Counting the levels of a Coulomb-plus-square-root potential for charmonium

In the continuum in three dimensions, H = −0.625∇² + V(r), in GeV and GeV⁻¹, for two quarks of mass 1.6, with V(r) = −0.35/r + 0.7√r. For E = 2.8, 2.5 and 2.1, limit the number N(ℓ) of levels below E with angular momentum ℓ, and the total Σ(2ℓ + 1)N(ℓ).

Limits and their constants are rounded outwards to the digits shown (lower ones down, upper ones up), before being turned into whole counts; bounds on q may have an extra margin. The tables' limits and the percentages come from the printed numbers.

In t = ln r, N(ℓ) counts the levels of −d²/dt² − q below −λ², where λ = ℓ + ½ and q = r²(E − V)/0.625. At E = 2.8, q = 0.56(r + 8r² − 2r^(5/2)), which peaks at r ≈ 10 and vanishes at 16.2. As q ≤ 99.73 ≤ 10.5², only ℓ ≤ 9 can count (Hardy). Each nodal interval needs its own share of ∫q₊^p dt, where q₊ = max(q, 0) (Bargmann for p = 1, otherwise Glaser–Martin–Grosse–Thirring):
∫q₊ dt ≈ 123.72, times 1/2, gives N ≤ 61.86/λ
∫q₊² dt ≈ 8326.6, times 3/16, gives N ≤ 1562/λ³
∫q₊⁴ dt ≈ 5.7217×10⁷, times 945/8192, gives N ≤ 6601000/λ⁷
∫√q₊ dt ≈ 19.369, times 2/π, gives N ≤ 12.34, as V is monotonic (Calogero–Cohn)
Solvable wells in t, with y ∝ r^b, give both limits. Morse's c + A(2y − y²) has ⌈(√A − √(λ² − c))/|b| − ½⌉ levels. Pöschl and Teller's c + Ay/(1 + y)² has ⌈(√(A + b²/4) − 2√(λ² − c))/b − ½⌉ levels. A negative count means none. Interval arithmetic proves:
(a) Aimed at ℓ = 0, y = (r/10)^(3/2) allows q ≥ −2.77 + 90(2y − y²), so N ≥ ⌈5.824 − 2√(λ² + 2.77)/3⌉.
(b) Aimed at ℓ = 6, y = (r/9.4)⁴ allows q ≤ 30.56 + 316y/(1 + y)², so N ≤ ⌈3.973 − √(λ² − 30.56)/2⌉ for λ² > 30.56.
(c) Aimed at ℓ = 0, y = (r/9.7)^(5/4) allows q ≤ 0.01 + 110(2y − y²), so N ≤ ⌈7.891 − 4√(λ² − 0.01)/5⌉.
The table has the three integral limits that depend on λ, which are to be rounded down, and the lettered ones, which are to be rounded up. Then come the range that all the limits prove, Calogero and Cohn's included, and the true N from a validated node count.
ℓ | p=1 | p=2 | p=4 | (a) | (b) | (c) | proved | N
0 | 123.8 | 12500 | 845000000 | 4.66 | none | 7.50 | 5–8 | 6
1 | 41.3 | 463 | 387000 | 4.33 | none | 6.70 | 5–7 | 5
2 | 24.8 | 99.97 | 10900 | 3.82 | none | 5.90 | 4–6 | 5
3 | 17.7 | 36.5 | 1030 | 3.24 | none | 5.10 | 4–6 | 4
4 | 13.8 | 17.2 | 177 | 2.62 | none | 4.30 | 3–5 | 3
5 | 11.3 | 9.39 | 43.4 | 1.99 | none | 3.50 | 2–4 | 3
6 | 9.52 | 5.69 | 13.5 | 1.35 | 2.27 | 2.70 | 2–3 | 2
7 | 8.25 | 3.71 | 4.95 | 0.70 | 1.44 | 1.90 | 1–2 | 2
8 | 7.28 | 2.55 | 2.06 | 0.04 | 0.75 | 1.10 | 1 | 1
9 | 6.52 | 1.83 | 0.95 | −0.61 | 0.12 | 0.30 | 0 | 0
The total, 207, is bracketed by 5 + 15 + 20 + 28 + 27 + 22 + 26 + 15 + 17 = 175 and 8 + 21 + 30 + 42 + 45 + 44 + 39 + 30 + 17 = 276. For ℓ ≤ 9, Bargmann alone allows 1193, and all the integrals 543. Numerically, as λ rises from ½, N drops at λ ≈ 1.01, 2.71, 4.38, 6.01, 7.62 and 9.20. These have Σλ ≈ 30.93 and Σλ³ ≈ 1543, which are 50% and 99% of their Lieb–Thirring limits, 61.86 and 1562.

At E = 2.5, q = 0.56r + 4r² − 1.12r^(5/2), which peaks at r ≈ 8.3 and vanishes at 13.0. As q ≤ 57.93 ≤ 8.5², only ℓ ≤ 7 can count. The integrals are about 72.297, 2821.4, 6536900 and 14.937, so N ≤ 36.15/λ, 529.1/λ³, 754100/λ⁷ and 9.51.
(a) Aimed at ℓ = 5, y = (r/8.3)^(3/2) allows q ≥ −4.24 + 62(2y − y²), so N ≥ ⌈4.749 − 2√(λ² + 4.24)/3⌉.
(b) Aimed at ℓ = 0, y = (r/7.9)^(3/2) allows q ≥ −1.2 + 50(2y − y²), so N ≥ ⌈4.214 − 2√(λ² + 1.2)/3⌉.
(c) Aimed at ℓ = 5, y = (r/7.7)⁴ allows q ≤ 20.25 + 164y/(1 + y)², so N ≤ ⌈2.741 − √(λ² − 20.25)/2⌉ for λ² > 20.25.
(d) Aimed at ℓ = 0, y = (r/8.3)^(5/4) allows q ≤ 0.01 + 58(2y − y²), so N ≤ ⌈5.593 − 4√(λ² − 0.01)/5⌉.
ℓ | p=1 | p=2 | p=4 | (a) | (b) | (c) | (d) | proved | N
0 | 72.3 | 4240 | 96600000 | 3.33 | 3.41 | none | 5.21 | 4–6 | 4
1 | 24.1 | 157 | 44200 | 3.05 | 2.97 | none | 4.40 | 4–5 | 4
2 | 14.5 | 33.9 | 1240 | 2.58 | 2.39 | none | 3.60 | 3–4 | 3
3 | 10.4 | 12.4 | 118 | 2.04 | 1.76 | none | 2.80 | 3 | 3
4 | 8.04 | 5.81 | 20.2 | 1.44 | 1.12 | none | 1.994 | 2 | 2
5 | 6.58 | 3.19 | 4.96 | 0.83 | 0.47 | 1.16 | 1.20 | 1–2 | 1
6 | 5.57 | 1.93 | 1.54 | 0.20 | −0.19 | 0.40 | 0.40 | 1 | 1
7 | 4.82 | 1.26 | 0.57 | −0.44 | −0.84 | −0.25 | −0.40 | 0 | 0
The total, 94, is bracketed by 4 + 12 + 15 + 21 + 18 + 11 + 13 = 94 and 6 + 15 + 20 + 21 + 18 + 22 + 13 = 115.

At E = 2.1, q = 0.56(r + 6r² − 2r^(5/2)), which peaks at r ≈ 5.9 and vanishes at 9.32. As q ≤ 25.57 ≤ 5.5², only ℓ ≤ 4 can count. The integrals are about 32.348, 555.16, 250310 and 10.165, so N ≤ 16.18/λ, 104.1/λ³, 28880/λ⁷ and 6.48.
(a) Aimed at ℓ = 0, y = (r/5.9)^(3/2) allows q ≥ −1.04 + 26(2y − y²), so N ≥ ⌈2.899 − 2√(λ² + 1.04)/3⌉.
(b) Aimed at ℓ = 0, y = (r/5.9)^(5/4) allows q ≤ 0.01 + 26(2y − y²), so N ≤ ⌈3.580 − 4√(λ² − 0.01)/5⌉.
ℓ | p=1 | p=2 | p=4 | (a) | (b) | proved | N
0 | 32.4 | 833 | 3700000 | 2.14 | 3.19 | 3–4 | 3
1 | 10.8 | 30.9 | 1700 | 1.68 | 2.39 | 2–3 | 2
2 | 6.48 | 6.67 | 47.4 | 1.09 | 1.59 | 2 | 2
3 | 4.63 | 2.43 | 4.49 | 0.46 | 0.79 | 1 | 1
4 | 3.60 | 1.15 | 0.78 | −0.18 | −0.01 | 0 | 0
The total, 26, is bracketed by 3 + 6 + 10 + 7 = 26 and 4 + 9 + 10 + 7 = 30.